Euler–Rayleigh sums for a confined well on the line

(a) A particle on the line is kept in |x| < 1, with ∂ψ/∂n = −2ψ at |x| = 1. It has H = p² − λv, with ħ = 1 and v = (1 − 2|x|)². Enclose the coupling λ₁ above which it has a negative level. Also bound the next such coupling λ₂ with the same symmetry.
(b) Enclose the coupling λ₁ above which it has a negative level among odd states. The rest is as in (a).

Bounds are rounded outwards (lower ones down, upper ones up). Gaps and percentages come from the rounded numbers as printed.

(a) The lowest state f is even, so work on 0 < x < 1. The wall sets f′(1) = −2f(1). The regular solution of −f″ = λvf is Σ(−λ)ᵏfₖ, with f₀ = 1, and each xⁿ in vfₖ puts xⁿ⁺²/((n + 1)(n + 2)) into fₖ₊₁. With cₖ = fₖ(1) + fₖ′(1)/2, Σ(−λ)ᵏcₖ is entire of order ½ and equals Π(1 − λ/λⱼ). Newton's identities give sₖ = Σλⱼ⁻ᵏ, and sₖ^(−1/k) < λ₁ < sₖ₋₁/sₖ.

Order 1:
  f₁ = x²/2 − 2x³/3 + x⁴/3
  c₁ = 1 − 5/3 + 1 = 1/3
  s₁ = c₁ = 1/3
so λ₁ ≥ 3.

Order 2:
  f₂ = x⁴/24 − 2x⁵/15 + x⁶/6 − 2x⁷/21 + x⁸/42
  c₂ = 1/8 − 7/15 + 2/3 − 3/7 + 5/42 = 13/840
  s₂ = c₁s₁ − 2c₂ = 1/9 − 13/420 = 101/1260
so λ₁ ≥ 3.532 and λ₁ ≤ 4.159.

Order 3:
  f₃ = x⁶/720 − x⁷/140 + 13x⁸/840 − 17x⁹/945 + x¹⁰/84 − x¹¹/231 + x¹²/1386
  c₃ = 1/180 − 9/280 + 13/168 − 187/1890 + 1/14 − 13/462 + 1/198 = 2/10395
  s₃ = c₁s₂ − c₂s₁ + 3c₃ = 101/3780 − 13/2520 + 2/3465 = 263/11880
so λ₁ ≥ 3.5613 and λ₁ ≤ 3.6209.

Order 4:
  f₄ = x⁸/40320 − x⁹/5670 + 5x¹⁰/9072 − 41x¹¹/41580 + 551x¹²/498960 − 46x¹³/57915 + x¹⁴/2772 − x¹⁵/10395 + x¹⁶/83160
  c₄ = 1/8064 − 11/11340 + 5/1512 − 533/83160 + 551/71280 − 23/3861 + 2/693 − 17/20790 + 1/9240 = 59/51891840
  s₄ = c₁s₃ − c₂s₂ + c₃s₁ − 4c₄ = 263/35640 − 1313/1058400 + 2/31185 − 59/12972960 = 1407199/227026800
so λ₁ ≥ 3.56394 and λ₁ ≤ 3.57159.

So 3.56394 ≤ λ₁ ≤ 3.57159, a gap of 0.21% of λ₁ itself. Numerically (uncertified) λ₁ ≈ 3.564223. On the same scale the lower bounds 3.00000, 3.53200, 3.56130 and 3.56394 miss it by 16%, 0.90%, 0.082% and 0.0079%, and the upper bounds 4.15900, 3.62090 and 3.57159 by 17%, 1.6% and 0.21%.

Removing the first term from s₂, which works best, gives λ₂ ≥ (101/1260 − 1/3.57159²)^(−1/2) ≥ 23.7, against about 26.7 (uncertified).

(b) Writing ψ = xf(|x|) makes f a radial function in 3 dimensions, with ∇²f = f″ + 2f′/x and weight x². Below, x stands for |x|. The wall sets f′(1) = −3f(1). The regular solution of −∇²f = λvf is Σ(−λ)ᵏfₖ, with f₀ = 1, and each xⁿ in vfₖ puts xⁿ⁺²/((n + 2)(n + 3)) into fₖ₊₁. With cₖ = fₖ(1) + fₖ′(1)/3, Σ(−λ)ᵏcₖ is entire of order ½ and equals Π(1 − λ/λⱼ).

Order 1:
  f₁ = x²/6 − x³/3 + x⁴/5
  c₁ = 5/18 − 2/3 + 7/15 = 7/90
  s₁ = c₁ = 7/90
so λ₁ ≥ 12.85.

Order 2:
  f₂ = x⁴/120 − x⁵/30 + 11x⁶/210 − 4x⁷/105 + x⁸/90
  c₂ = 7/360 − 4/45 + 11/70 − 8/63 + 11/270 = 11/7560
  s₂ = c₁s₁ − 2c₂ = 49/8100 − 11/3780 = 89/28350
so λ₁ ≥ 17.84 and λ₁ ≤ 24.78.

Order 3:
  f₃ = x⁶/5040 − x⁷/840 + 23x⁸/7560 − 4x⁹/945 + 47x¹⁰/13860 − 31x¹¹/20790 + x¹²/3510
  c₃ = 1/1680 − 1/252 + 253/22680 − 16/945 + 611/41580 − 31/4455 + 1/702 = 5/432432
  s₃ = c₁s₂ − c₂s₁ + 3c₃ = 89/364500 − 11/97200 + 5/144144 = 30227/182432250
so λ₁ ≥ 18.206 and λ₁ ≤ 18.948.

So 18.206 ≤ λ₁ ≤ 18.948, a gap of 4.1% of λ₁ itself. Numerically (uncertified) λ₁ ≈ 18.2556. On the same scale the lower bounds 12.850, 17.840 and 18.206 miss it by 30%, 2.3% and 0.27%, and the upper bounds 24.780 and 18.948 by 36% and 3.8%.

Removing the first term from s₂, which works best, gives λ₂ ≥ (89/28350 − 1/18.948²)^(−1/2) ≥ 53.1, against about 92.8 (uncertified).